Free energy of the spin-½ XY ferromagnet on the checkerboard lattice at T = 5

The infinite checkerboard lattice has sites A and B in each cell (x,y). The bonds are A–A(1,0), A–B, A–B(1,0), A–B(0,−1), A–B(1,−1), B–B(0,1) and their translates, where a bare letter means cell 0. Each site has Pauli matrices X, Y, Z, and H is the sum of −XᵢXⱼ − YᵢYⱼ over bonds. Bound f = −T ln tr e^(−H/T) per site.

Bounds are rounded outwards (lower ones down, upper ones up). Gaps and their scale Δ come from the printed numbers, and Δ is rounded up.

Cover the lattice with copies of a tile of N sites. The product of their Gibbs states gives Nf ≤ −T ln tr e^(−H_tile/T) + ⟨cut bonds⟩ (Gibbs–Bogoliubov). For a lower bound, put bonds related by H's symmetries in one class, and divide each coupling in the tile by the share of its class that the tiles keep. H is then the mean of that tiling's symmetric images, and as f is concave in H, Nf is at least the scaled tile's free energy.

The tile 1 = A, 2 = B has these levels, with Sᶻ = ΣZᵢ/2.
Sᶻ = 0: on ↑↓, ↓↑, [0, −2; −2, 0] gives −2, 2
Sᶻ = ±1: 0
The trace is e^(2/5) + 2 + e^(−2/5) ≈ 4.1621, and the cut bonds average zero, so f ≤ −3.5650. It lacks a class of bond, and so gives no lower bound.

The tile 1 = B(0,−1), 2 = A(−1,0), 3 = A, 4 = B, repeated by (2,0) and (1,1), has these levels.
Sᶻ = 0: on ↑↑↓↓, ↑↓↑↓, ↑↓↓↑, ↓↑↑↓, ↓↑↓↑, ↓↓↑↑, [0, −2, −2, −2, −2, 0; −2, 0, −2, −2, 0, −2; −2, −2, 0, 0, −2, −2; −2, −2, 0, 0, −2, −2; −2, 0, −2, −2, 0, −2; 0, −2, −2, −2, −2, 0] gives −8, 0 (×3), 4 (×2)
Sᶻ = ±1: on ↑↑↑↓, ↑↑↓↑, ↑↓↑↑, ↓↑↑↑, [0, −2, −2, −2; −2, 0, −2, −2; −2, −2, 0, −2; −2, −2, −2, 0] gives −6, 2 (×3)
Sᶻ = ±2: 0
The trace is e^(8/5) + 2e^(6/5) + 5 + 6e^(−2/5) + 2e^(−4/5) ≈ 21.514, so f ≤ −3.8358. Scaling 1–2, 1–3, 2–3, 1–4, 2–4, 3–4 by 2 makes the trace e^(16/5) + 2e^(12/5) + 5 + 6e^(−4/5) + 2e^(−8/5) ≈ 54.68, so f ≥ −5.0019.

These are the bounds from the most compact tiles found, with times that leave out that search.
N | bonds kept | f ≥ | f ≤ | time
2 | 1 of 6 | – | −3.5650 | <0.01 s
4 | 6 of 12 | −5.0019 | −3.8358 | <0.01 s
8 | 14 of 24 | −4.7459 | −3.8839 | 0.05 s
10 | 18 of 30 | −4.6594 | −3.8880 | 0.2 s
12 | 23 of 36 | −4.6079 | −3.9193 | 3 s

Now order the sites by y, then x, then letter. Give each a shield, a few earlier sites, and let h be its bonds to earlier sites. By strong subadditivity, f is at least the mean over sites of ⟨h⟩ − T[S(site and shield) − S(shield)]. Each term alone is at least −T ln λmax(R), where R is e^(−h/T) traced over the site.
A has the earlier neighbours A(−1,0), B(1,−1), B(0,−1), and R has eigenvalues 2.081 (×4), 2.250 (×2), 2.587 (×2). Its shield then grows by B(2,−1), B(−1,0), B(3,−1).
B has the earlier neighbours A, A(−1,0), B(0,−1), and R has eigenvalues 2.081 (×4), 2.250 (×2), 2.587 (×2). Its shield then grows by B(−1,0), B(−2,0), B(1,−1).
So −(5/2) ln(2.587 × 2.587) gives f ≥ −4.76. The Markov entropy decomposition instead minimizes that mean over density matrices that agree wherever their images under H's symmetries overlap, with shields grown to k sites. Its gap to the best tiling's f ≤ −3.9193 is given relative to Δ = 0.760, the most that the best lower bound lets f lie below −T ln 2.
k | unknown averages | f ≥ | gap/Δ | time
3 | 25 | −4.3885 | 62% | 0.2 s
4 | 108 | −4.2754 | 47% | 0.4 s
5 | 448 | −4.2509 | 44% | 3 s
6 | 1677 | −4.2255 | 40% | 26 s

These are some uncertified averages in the density matrices that attain those bounds, with a dash where none of them holds the sites.
average | k = 3 | k = 4 | k = 6
⟨XX⟩ on A, A(1,0) | 0.319 | 0.300 | 0.277
⟨XX⟩ on A, B | 0.335 | 0.305 | 0.281
⟨XX⟩ on A, B(2,−1) | 0.493 | 0.267 | 0.141
⟨XX⟩ on A(−1,0), B(2,−1) | – | 0.468 | 0.156
⟨XX⟩ on B(1,−1), B(0,−1) | 0.504 | 0.245 | 0.155
⟨XX⟩ on B(0,−1), B(2,−1) | – | 0.458 | 0.111
⟨XX⟩ on B(0,−1), B(−1,0) | – | 0.504 | 0.129

With translations as the only lattice symmetry, k = 4 gives −4.2862. For comparison, the high-temperature series −T ln 2 − 3T⁻¹ − 4T⁻² + (3/2)T⁻³ is no bound. It is set beside the bounds on f here.
T | k = 4 ≥ | tiles ≤ | series
20 | −14.025 | −13.964 | −14.023
10 | −7.280 | −7.143 | −7.270
5 | −4.276 | −3.919 | −4.214
5/2 | −3.460 | −2.650 | −3.477
5/4 | −3.429 | −2.324 | −5.058